Choosing operators to bound an ionization energy: 7 electrons in 5 orbitals of F···Cl···AlH₂ with Cl 1.69 Å from F and 3.43 Å from Al

The reacting complex F···Cl···AlH₂, with Cl 1.69 Å from F and 3.43 Å from Al, in a straight line. It lies in the yz plane. We keep 7 electrons in 5 localized ROHF/6-31G* orbitals of the doublet, and freeze the other 34. Filled in the mean field: 1 = σ(Cl–F), 2 = px(Cl), 3 = py(Cl). Half filled: 4 = sp(Al). Empty: 5 = σ*(Cl–F).

Let a_p and b_p remove an up and a down electron from orbital p, and E_pq = a_p†a_q + b_p†b_q. Then H = Σ h_pq E_pq + ½ Σ (pq|rs) (E_pq E_rs − δ_qr E_ps) is defined by these rounded integrals, with h_pq = h_qp and (pq|rs) = (qp|rs) = (rs|pq). Any others are set to zero. That can drop small repulsion integrals, apart from their mean field, which we add to h. With that and the rounding, this H is only a model of the active space. Energies are in millihartree.
h11 = −3318, h22 = −2942, h33 = −2942, h44 = −1447, h55 = −2632, h14 = −9, h15 = −215, h45 = 344
(11|11) = 744, (11|22) = 386, (11|33) = 386, (11|44) = 168, (11|55) = 562, (22|22) = 540, (22|33) = 480, (22|44) = 203, (22|55) = 414, (33|33) = 540, (33|44) = 203, (33|55) = 414, (44|44) = 357, (44|55) = 202, (55|55) = 500
(12|12) = 12, (13|13) = 12, (14|14) = 12, (15|15) = 170, (23|23) = 30, (24|24) = 3, (25|25) = 22, (34|34) = 3, (35|35) = 22, (45|45) = 29
(11|14) = 54, (11|15) = −129, (11|45) = −96, (22|14) = −10, (22|15) = 87, (22|45) = −51, (33|14) = −10, (33|15) = 87, (33|45) = −51, (44|14) = −13, (44|15) = 20, (44|45) = 38, (55|14) = 25, (55|15) = −39, (55|45) = −72
(12|24) = −4, (12|25) = 16, (13|34) = −4, (13|35) = 16, (14|15) = −41, (14|45) = −9, (15|45) = 18, (24|25) = −6, (34|35) = −6

Let E₁ be the lowest energy of this finite-basis H for 7 electrons with total spin 1/2 (sector 1), and E₂ that for 6 electrons with total spin 0 (sector 2), in the same orbitals. To bound E₂ − E₁ we need both energies from both sides. ⟨H⟩ is linear in the moments γ_pq = ⟨E_pq⟩ and Γ(pq|rs) = ⟨E_pq E_rs⟩ − δ_qr γ_ps, the spin-free one- and two-electron reduced density matrices (RDMs). As H is real, we can take the state to be real, with γ_pq = γ_qp and Γ(pq|rs) = Γ(rs|pq) = Γ(qp|sr). Minimizing ⟨H⟩ over all values of the moments that meet a chosen set of necessary conditions is a semidefinite program, and gives a lower bound (the variational 2-RDM method, or bootstrap).

Our operators are the excitations E_pq, the triplet excitations M_pq = √6 b_p†a_q, the singlet pairs S_pq = b_q a_p + b_p a_q, the triplet pairs T_pq = √6 a_q a_p, the hole pairs S† and T†, and c_p = √2 a_p and c†. The square roots only clear fractions. Averaging a state over all directions of its spin leaves γ and Γ unchanged, so we always do so, for trial states too. Then γ and Γ determine the averages of our operators' products. Normal ordering gives
⟨M_pq†M_rs⟩ = 3δ_pr γ_qs − Γ(qp|rs) − 2Γ(qs|rp)
⟨S_pq†S_rs⟩ = Γ(pr|qs) + Γ(ps|qr)
⟨T_pq†T_rs⟩ = Γ(pr|qs) − Γ(ps|qr)
For holes, add 2δ_pq w_rs + 2δ_rs w_pq − δ_ps w_rq − δ_rq w_ps to each Γ(pq|rs), where w = δ − γ.

The N-representability conditions that we impose are:
- Sum rules, two for the number of electrons and one for the total spin: in sector 1, Σ γ_pp = 7, Σ_r Γ(pq|rr) = 6γ_pq and Σ Γ(pq|qp) = −12, and in sector 2, Σ γ_pp = 6, Σ_r Γ(pq|rr) = 5γ_pq and Σ_r Γ(pr|rq) = −γ_pq.
- Box bounds: 0 ≤ γ_pp ≤ 2, 0 ≤ Γ(pp|qq) ≤ 4, and any other γ is within ±1 and Γ within ±2.
- ⟨A†A⟩ ≥ 0 for each single operator A above.
- The square O†O has ⟨O†O⟩ ≥ 0 for every real combination O of the operators in a chosen basis, so that their moment matrix ⟨A†B⟩ is positive semidefinite. It has a block for each type of operator, and the constant 1 counts as type E. Complete blocks give the P (S, T), Q (S†, T†) and G (E, M) conditions.

This H is small enough to diagonalize, so we do that first. To make a trial state for each sector, we take the main kets of its exact lowest state, and optimize and round their amplitudes. Each trial state, which we don't normalize, gives an upper bound. In its kets, pq creates the singlet pair a_p†b_q† + a_q†b_p†, pp creates a_p†b_p†, and a lone p creates a_p†.
ψ₁ = 500|11 22 33 4⟩ − 64|22 33 55 4⟩ − 17|22 33 44 5⟩ − 14|11 22 55 4⟩ − 14|11 33 55 4⟩ + 11|22 33 55 1⟩ − 9|22 33 45 1⟩ − 5|11 22 44 5⟩ − 5|11 33 44 5⟩ + 5|15 22 33 4⟩ + 4|22 33 44 1⟩
Its energy is U₁ ≈ −12022.098, and its correlation energy, counted from its first ket, is 25. The orbitals hold 1.96, 2.00, 2.00, 1.00 and 0.04 electrons.

ψ₂ = 200|11 22 33⟩ − 27|22 33 55⟩ + 9|15 22 33⟩ + 8|22 33 45⟩ − 5|11 22 55⟩ − 5|11 33 55⟩ − 5|14 22 33⟩ − 3|22 33 44⟩ + 2|11 22 45⟩ + 2|11 33 45⟩
Its energy is U₂ ≈ −11710.583, and its correlation energy, counted from its first ket, is 31. The orbitals hold 1.95, 2.00, 2.00, 0.01 and 0.05 electrons, each rounded separately. We also solve each sector with complete blocks beforehand, and use those bounds and the exact energies to decide when to stop.

Each sector's gap is its U minus its lower bound, a gain is a rise of that bound, and the window on E₂ − E₁ is the sum of the two gaps. We use one basis for both sectors. We start with the operators that come nearest to annihilating ψ₁:
Block E: all but the constant, E11, E22, E33, E41, E42, E43, E44, E51, E52, E53 and E54
Block M: all but M41, M42, M43, M44, M51, M52, M53 and M54
Block S: S15, S25, S35, S44, S45, S55
Block S†: all but S45† and S55†
Block T: T15, T25, T35, T45
Block T†: all but T45†
Block c: c5
Block c†: c1†, c2†, c3†
The bounds are then −12763 and −12449.

At each step we look for single operators or groups of up to three that would rule out either sector's minimizer, and shortlist them by cheap estimates that use the trial states. We try each candidate by solving both sectors again, and keep the one that narrows the window most per operator. Those that we show or work through are picked afterwards: the winner, the best for each sector alone, and a sample that favours the better ones. We give each with the lowest eigenvalue that its block would have at each sector's minimizer. It can gain only where that is negative. Choices are made before rounding, and ties or very near ties are broken arbitrarily. Gains, losses and computed bounds follow from the rounded gaps, so a very small gain or loss shows as zero. Moments, matrix entries, weights and other diagnostics are each rounded from unrounded values, so they can disagree in the last digits, or show as zero when small. Numbers are computed in floating point unless they are called proved. Proved bounds are rounded outwards, and their differences come from the printed numbers. By the minimizer we mean the optimal moments, taken near their analytic centre if they aren't unique.

The dual solution is a certificate: it writes ⟨H⟩ as the bound plus nonnegative terms, such as weighted squares. A term's slack is its value in ψ, so the slacks add up to the gap and show where the bound, or ψ, falls short. In a tight certificate, an operator's square can therefore have a large weight only if the operator nearly annihilates ψ. A certificate's split into squares isn't unique, so squares that we quote in different places can come from different splits.

Step 1. The gaps are 741 and 738. We try 19 candidates, and show 6.
The minimizer in sector 2 has Γ(15|45) = −2 (0.01 in ψ₂; coefficient 36 in ⟨H⟩, counting every term with this moment) and Γ(14|15) = 2 (0.08 in ψ₂; coefficient −82 in ⟨H⟩). For A = M14, B = M45 and C = M51,
⟨A†A⟩ = 3γ44 − 2Γ(11|44) − Γ(14|41) = 0.00
⟨A†B⟩ = −3Γ(14|54) = 0.00, ⟨B†B⟩ = 3γ55 − 2Γ(44|55) − Γ(45|54) = 0.00
⟨A†C⟩ = −3Γ(14|15) = −6, ⟨B†C⟩ = −3Γ(15|45) = 6, ⟨C†C⟩ = 3γ11 − 2Γ(11|55) − Γ(15|51) = 5.99
So O = A − B + C has ⟨O†O⟩ = −18, against 5.5 in ψ₂.
add | eigenvalue in sector 1 | in sector 2 | gain in sector 1 | in sector 2
E52 | −2.2 | −2.2 | 81 | 114
E54 | −2.5 | −2.0 | 109 | 72
M51 | −8.6 | −8.6 | 548 | 589
M52 | −6.5 | −6.5 | 82 | 117
S14 | −4.6 | −4.0 | 123 | 72
S14, S22, S33 | −8.1 | −7.1 | 256 | 205
We keep M51, which moves an electron from σ(Cl–F) to σ*(Cl–F) and flips its spin. To see why M15 and M51 go together, note that M15|22 33 55⟩ = −M51|11 22 33⟩. These kets have amplitudes −27 and 200 in ψ₂, so they cancel in M15 − 0.14 M51. Its square averages to 0.010 in ψ₂, against 0.12 for M15 alone. The new certificate in sector 2 has M51 in the square of M15 − 0.48 M14 + 0.24 M55 − 0.24 M51 + …, with weight 121, and its cross terms with M51 supply all of the coefficient 170 of Γ(15|15) in ⟨H⟩.

Step 2. The gaps are 193.1 and 149.3. We try 17 candidates, and show 9.
Sector 1. Terms with most slack, taking at most one from each block: 22(2 + Γ(25|25)) has 43; 22(2 + Γ(35|35)) has 43.
Sector 2. Slack in each block or other part of the certificate, leaving out any that rounds to zero: box bounds 133, M 8, S† 7, T† 1.
Sector 2. Terms with most slack: 22(2 + Γ(25|25)) has 43; 22(2 + Γ(35|35)) has 43.
The minimizer in sector 1 has Γ(25|25) = −2 (−0.05 in ψ₁; coefficient 22 in ⟨H⟩). For A = S22† and B = S55†,
⟨A†A⟩ = 4 − 4γ22 + 2Γ(22|22) = 0.00
⟨A†B⟩ = 2Γ(25|25) = −4, ⟨B†B⟩ = 4 − 4γ55 + 2Γ(55|55) = 3.50
So O = A + 0.7B has ⟨O†O⟩ = −3.9, against 1.8 in ψ₁.
add | eigenvalue 1 | eigenvalue 2 | gain 1 | gain 2
M42 | −4.7 | −3.8 | 23.6 | 23.3
M43 | −4.7 | −3.8 | 23.6 | 23.3
M52 | −6.1 | −6.1 | 64.3 | 64.6
M53 | −6.1 | −6.1 | 64.3 | 64.6
S14 | −1.7 | −0.43 | 33.3 | 3.9
S22 | −4.0 | −4.0 | 62.0 | 61.3
S33 | −4.0 | −4.0 | 62.0 | 61.3
S45† | −5.8 | −4.8 | 85.2 | 49.4
S55† | −4.2 | −4.2 | 98.4 | 90.2
We keep S55†, which puts a singlet pair into σ*(Cl–F). Note that S11†|22 33 55 4⟩ = S55†|11 22 33 4⟩. These kets have amplitudes −64 and 500 in ψ₁, so they cancel in S11† + 0.13 S55†. Its square averages to 0.0045 in ψ₁, against 0.069 for S11† alone. The new certificate in sector 1 has S55† in the square of S11† − 0.94 S15† + 0.51 S14† + 0.37 S33† + 0.17 S55† + …, with weight 87, and its cross terms with S55† supply all of the coefficient 22 of Γ(35|35) in ⟨H⟩.

Step 3. The gaps are 94.7 and 59.1. We try 23 candidates, and show 9.
The minimizer in sector 2 has γ14 = −0.19 (−0.04 in ψ₂; coefficient −18 in ⟨H⟩). For A = M11, B = M14, C = M41 and D = M51,
⟨A†A⟩ = 3γ11 − 3Γ(11|11) = 0.026
⟨A†B⟩ = 3γ14 − 3Γ(11|14) = 0.023, ⟨B†B⟩ = 3γ44 − 2Γ(11|44) − Γ(14|41) = 0.05
⟨A†C⟩ = −3Γ(11|14) = 0.61, ⟨B†C⟩ = −3Γ(14|14) = 0.45, ⟨C†C⟩ = 3γ11 − 2Γ(11|44) − Γ(14|41) = 5.75
⟨A†D⟩ = −3Γ(11|15) = −0.31, ⟨B†D⟩ = −3Γ(14|15) = −0.43, ⟨C†D⟩ = −2Γ(11|45) − Γ(14|51) = 0.02, ⟨D†D⟩ = 3γ11 − 2Γ(11|55) − Γ(15|51) = 5.79
So O = A + 0.7B − 0.2C + 0.1D has ⟨O†O⟩ = −0.12, against 0.16 in ψ₂.
add | eigenvalue 1 | eigenvalue 2 | gain 1 | gain 2
E53 | −1.2 | −1.3 | 21.9 | 22.6
M41 | −1.5 | −0.12 | 32.4 | 7.3
M42 | −4.7 | −3.8 | 22.9 | 23.6
M44 | −4.1 | 0 | 35.5 | 0.0
M54 | −2.4 | −0.21 | 28.5 | 3.8
S14, S22, S33 | −4.5 | −4.0 | 81.0 | 46.5
S22 | −2.4 | −2.4 | 23.0 | 21.5
S22, S33 | −4.0 | −4.0 | 46.3 | 44.7
S45† | −6.1 | −4.8 | 89.5 | 52.7
We keep S45†, which puts a singlet pair into sp(Al) and σ*(Cl–F).

Step 4. The gaps are 5.20 and 6.35. We try 21 candidates, and show 8.
The minimizer in sector 2 has Γ(15|45) = −0.07 (0.01 in ψ₂; coefficient 36 in ⟨H⟩), Γ(11|11) = 1.94, Γ(11|14) = −0.11, Γ(11|44) = 0.05, Γ(14|41) = −0.02, Γ(15|15) = −0.27 and Γ(55|55) = 0.02. For O = S55 + 0.8 S14 + 0.2 S11,
⟨O†O⟩ = 2Γ(55|55) + 0.64[Γ(11|44) + Γ(14|41)] + 0.08Γ(11|11) + 3.2Γ(15|45) + 0.8Γ(15|15) + 0.64Γ(11|14) = 0.04 + 0.02 + 0.16 − 0.22 − 0.22 − 0.07 = −0.29, against 0.013 in ψ₂.
add | eigenvalue 1 | eigenvalue 2 | gain 1 | gain 2
E44 | 0 | −0.011 | 0.00 | 0.49
E52 | −0.0037 | −0.010 | 0.07 | 0.21
E53 | −0.0037 | −0.010 | 0.07 | 0.21
M54 | −0.0073 | −0.23 | 0.40 | 3.02
S11 | −0.066 | −0.064 | 2.48 | 3.23
S11, S14 | −0.086 | −0.18 | 3.38 | 5.35
S14 | −0.033 | −0.10 | 0.54 | 1.96
S22 | −0.0085 | −0.00011 | 0.15 | 0.00
We keep S11, which takes a singlet pair from σ(Cl–F). Note that S55|22 33 55⟩ = S11|11 22 33⟩. These kets have amplitudes −27 and 200 in ψ₂, so they cancel in S55 + 0.14 S11. Its square averages to 0.0051 in ψ₂, against 0.076 for S55 alone. The new certificate in sector 2 has S11 in the square of S55 − 0.75 S15 − 0.4 S45 + 0.19 S11 + …, with weight 52, and its cross terms with S11 supply 38 of the coefficient 170 of Γ(15|15) in ⟨H⟩.

Step 5. The gaps are 2.717 and 3.12. We try 22 candidates, and show 6.
The minimizer in sector 2 has Γ(15|45) = −0.055 (0.01 in ψ₂; coefficient 36 in ⟨H⟩), Γ(11|11) = 1.95, Γ(11|14) = −0.11, Γ(11|44) = 0.02, Γ(14|41) = −0.01, Γ(15|15) = −0.26 and Γ(55|55) = 0.03. For O = S14 + S55 + 0.2 S11,
⟨O†O⟩ = [Γ(11|44) + Γ(14|41)] + 2Γ(55|55) + 0.08Γ(11|11) + 4Γ(15|45) + 0.8Γ(11|14) + 0.8Γ(15|15) = 0.01 + 0.06 + 0.16 − 0.22 − 0.09 − 0.21 = −0.29, against 0.012 in ψ₂.
add | eigenvalue 1 | eigenvalue 2 | gain 1 | gain 2
E51, E54 | −0.0022 | −0.058 | 0.017 | 1.96
M44 | −0.040 | 0 | 0.629 | 0.00
M53 | −0.0029 | −0.011 | 0.052 | 0.18
M54 | −0.0041 | −0.20 | 0.187 | 2.17
S14 | −0.041 | −0.14 | 0.900 | 2.12
T12, T24 | 0.019 | −0.0013 | 0.000 | 0.00
We keep S14, which takes a singlet pair from σ(Cl–F) and sp(Al). Since S14 takes an electron from the nearly empty sp(Al), it nearly annihilates ψ₂, and its square averages to only 0.0028 there. The new certificate in sector 2 has S14 in the square of S14 + 0.82 S15 − 0.62 S44 − 0.38 S45 + …, with weight 23, and its cross terms with S14 supply −18 of the coefficient −18 of Γ(14|45) in ⟨H⟩.

Step 6. The gaps are 1.817 and 0.998. We try 22 candidates, and show 9.
The minimizer in sector 2 has Γ(25|25) = −0.091 (−0.05 in ψ₂; coefficient 22 in ⟨H⟩), Γ(55|55) = 0.0363 (0.0379 in ψ₂), Γ(11|11) = 1.95, Γ(12|12) = 0.01, Γ(15|15) = −0.260 and Γ(22|22) = 1.99. For O = S55 + 0.13 S11 + 0.04 S22,
⟨O†O⟩ = 2Γ(55|55) + 0.0338Γ(11|11) + 0.0032Γ(22|22) + 0.52Γ(15|15) + 0.16Γ(25|25) + 0.0208Γ(12|12) = 0.0726 + 0.0659 + 0.0064 − 0.1352 − 0.0146 + 0.0002 = −0.0047, against 0.0039 in ψ₂.
add | eigenvalue 1 | eigenvalue 2 | gain 1 | gain 2
E42 | −0.00011 | −0.00012 | 0.007 | 0.004
E43 | −0.00011 | −0.00012 | 0.007 | 0.004
E44, E51, E54 | −0.00034 | −0.0027 | 0.001 | 0.115
E51 | 0 | −0.00083 | 0.000 | 0.010
E51, E54 | 0 | −0.0021 | 0.000 | 0.081
M41 | −0.0018 | −0.0035 | 0.158 | 0.109
M42 | −0.00022 | −0.00029 | 0.001 | 0.004
S22 | −0.0059 | −0.0075 | 0.274 | 0.341
S22, S33 | −0.013 | −0.016 | 0.608 | 0.841
We keep S22 and S33. The new certificate in sector 2 has S22 in the square of S55 − 0.4 S45 − 0.19 S15 + 0.03 S22 + …, with weight 106, and its cross terms with S22 supply 13 of the coefficient 22 of Γ(25|25) in ⟨H⟩.

Step 7. The gaps are 1.209 and 0.157. We try 17 candidates, and show 10.
Sector 1. Slack by part: E 0.01, M 0.16, S 0.45, S† 0.57, T† 0.02.
Sector 1. Terms with most slack: the square of S11† + 0.6 S15† + 0.41 S14† + 0.16 S44† + … with weight 61 has 0.48; the square of S55 − 0.99 S45 − 0.58 S15 − 0.46 S44 + … with weight 38 has 0.40.
The minimizer in sector 1 has Γ(14|45) = 0.12 (0.01 in ψ₁; coefficient −18 in ⟨H⟩). For A = M15, B = M51 and C = M44,
⟨A†A⟩ = 3γ55 − 2Γ(11|55) − Γ(15|51) = 0.107
⟨A†B⟩ = −3Γ(15|15) = 0.774, ⟨B†B⟩ = 3γ11 − 2Γ(11|55) − Γ(15|51) = 5.88
⟨A†C⟩ = −2Γ(14|45) − Γ(15|44) = −0.269, ⟨B†C⟩ = −2Γ(14|45) − Γ(15|44) = −0.27, ⟨C†C⟩ = 3γ44 − 3Γ(44|44) = 3.00
So O = A − 0.13B + 0.1C has ⟨O†O⟩ = −0.012, against 0.025 in ψ₁.
add | eigenvalue 1 | eigenvalue 2 | gain 1 | gain 2
E22, E41, E51 | −0.0011 | −0.0010 | 0.011 | 0.016
E22, E54 | −0.00036 | −0.00025 | 0.003 | 0.008
E42 | −0.000052 | −0.000005 | 0.001 | 0.000
E43 | −0.000052 | −0.000005 | 0.001 | 0.000
E51, E54 | 0 | −0.00064 | 0.000 | 0.020
E53 | −0.00064 | −0.000025 | 0.010 | 0.000
M44 | −0.014 | 0 | 0.328 | 0.000
M52 | −0.00030 | 0 | 0.001 | 0.000
M54 | −0.00027 | −0.0015 | 0.025 | 0.036
T45† | −0.0014 | −0.00066 | 0.030 | 0.010
We keep M44, which flips the spin in sp(Al). The new certificate in sector 1 has M44 in the square of M15 + 0.85 M11 + 0.75 M55 − 0.18 M22 + 0.05 M44 + …, with weight 33, and its cross terms with M44 supply 1.2 of the coefficient 3 of Γ(24|42) in ⟨H⟩.

Step 8. The gaps are 0.881 and 0.157. We try 17 candidates, and show 7.
Sector 2. Terms with most slack: the square of S55 − 0.42 S45 − 0.24 S15 + 0.16 S11 + … with weight 103 has 0.073; the square of S15† − 0.61 S11† + 0.41 S22† + 0.41 S33† + … with weight 98 has 0.018.
The minimizer in sector 2 has this moment matrix. For A = T15†, B = T14† and C = T45†,
⟨A†A⟩ = 6 − 3γ11 − 3γ55 + Γ(11|55) − Γ(15|51) = 0.01431
⟨A†B⟩ = −3γ45 + Γ(11|45) − Γ(14|51) = 0.0422, ⟨B†B⟩ = 6 − 3γ11 − 3γ44 + Γ(11|44) − Γ(14|41) = 0.1245
⟨A†C⟩ = −3γ14 + Γ(14|55) − Γ(15|54) = 0.137, ⟨B†C⟩ = 3γ15 + Γ(14|45) − Γ(15|44) = 0.22, ⟨C†C⟩ = 6 − 3γ44 − 3γ55 + Γ(44|55) − Γ(45|54) = 5.85
So O = A − 0.3B − 0.01C has ⟨O†O⟩ = −0.00064, against 0.000075 in ψ₂.
add | eigenvalue 1 | eigenvalue 2 | gain 1 | gain 2
E43, E53 | −0.00035 | −0.00027 | 0.008 | 0.002
E51 | 0 | −0.00038 | 0.000 | 0.008
E53 | −0.00022 | −0.000025 | 0.003 | 0.000
M41 | −0.0049 | −0.00085 | 0.273 | 0.007
M52 | −0.00071 | 0 | 0.007 | 0.000
M54 | −0.0013 | −0.0016 | 0.018 | 0.036
T45† | −0.00029 | −0.00066 | 0.014 | 0.010
We keep M41, which moves an electron from σ(Cl–F) to sp(Al) and flips its spin.

With 9 operators added, the gaps are 0.608 and 0.150. We stop here, because little is left to gain in this way. Complete blocks would leave 0.302 and 0.073.

The sum-of-squares certificate for the conditions that we chose, rounded to rational numbers and verified in exact arithmetic, proves E₁ ≥ −12022.707. These are some of its main squares:
weight | operator | slack
320 | S15† − 0.39 S11† − 0.22 S14† − 0.05 S44† + … | 0.01
107 | S11† + 0.14 S55† + 0.11 S22† + 0.11 S33† + … | 0.001
81 | S55 − 0.33 S15 − 0.32 S45 + 0.14 S11 + … | 0.22
59 | M15 − 0.66 M11 − 0.22 M22 − 0.22 M33 + … | 0.24
Since S15† puts an electron into the nearly full σ(Cl–F), it nearly annihilates ψ₁, and its square averages to only 0.0026 there.

The sum-of-squares certificate for the conditions that we chose, rounded to rational numbers and verified in exact arithmetic, proves E₂ ≥ −11710.734. These are some of its main squares:
weight | operator | slack
328 | S15† − 0.29 S14† − 0.18 S11† + 0.03 S22† + … | 0.013
186 | S11† + 0.14 S55† − 0.08 S45† + 0.03 S22† + … | 0.003
101 | S55 − 0.39 S45 + 0.16 S11 + 0.13 S14 + … | 0.064
54 | M55 + 0.72 M11 + 0.37 M15 − 0.26 M45 + … | 0.003
Note that S11†|22 33 55⟩ = S55†|11 22 33⟩. These kets have amplitudes −27 and 200 in ψ₂, so they cancel in S11† + 0.14 S55†. Its square averages to 0.014 in ψ₂, against 0.084 for S11† alone.

With the trial states, we have proved −12022.707 ≤ E₁ ≤ −12022.098 and −11710.734 ≤ E₂ ≤ −11710.583, and so 311.364 ≤ E₂ − E₁ ≤ 312.124. In particular, sector 1 is the lower. This holds for this rounded H, and is not a bound for the real molecule. Our earlier diagonalization gave E₂ − E₁ ≈ 311.485.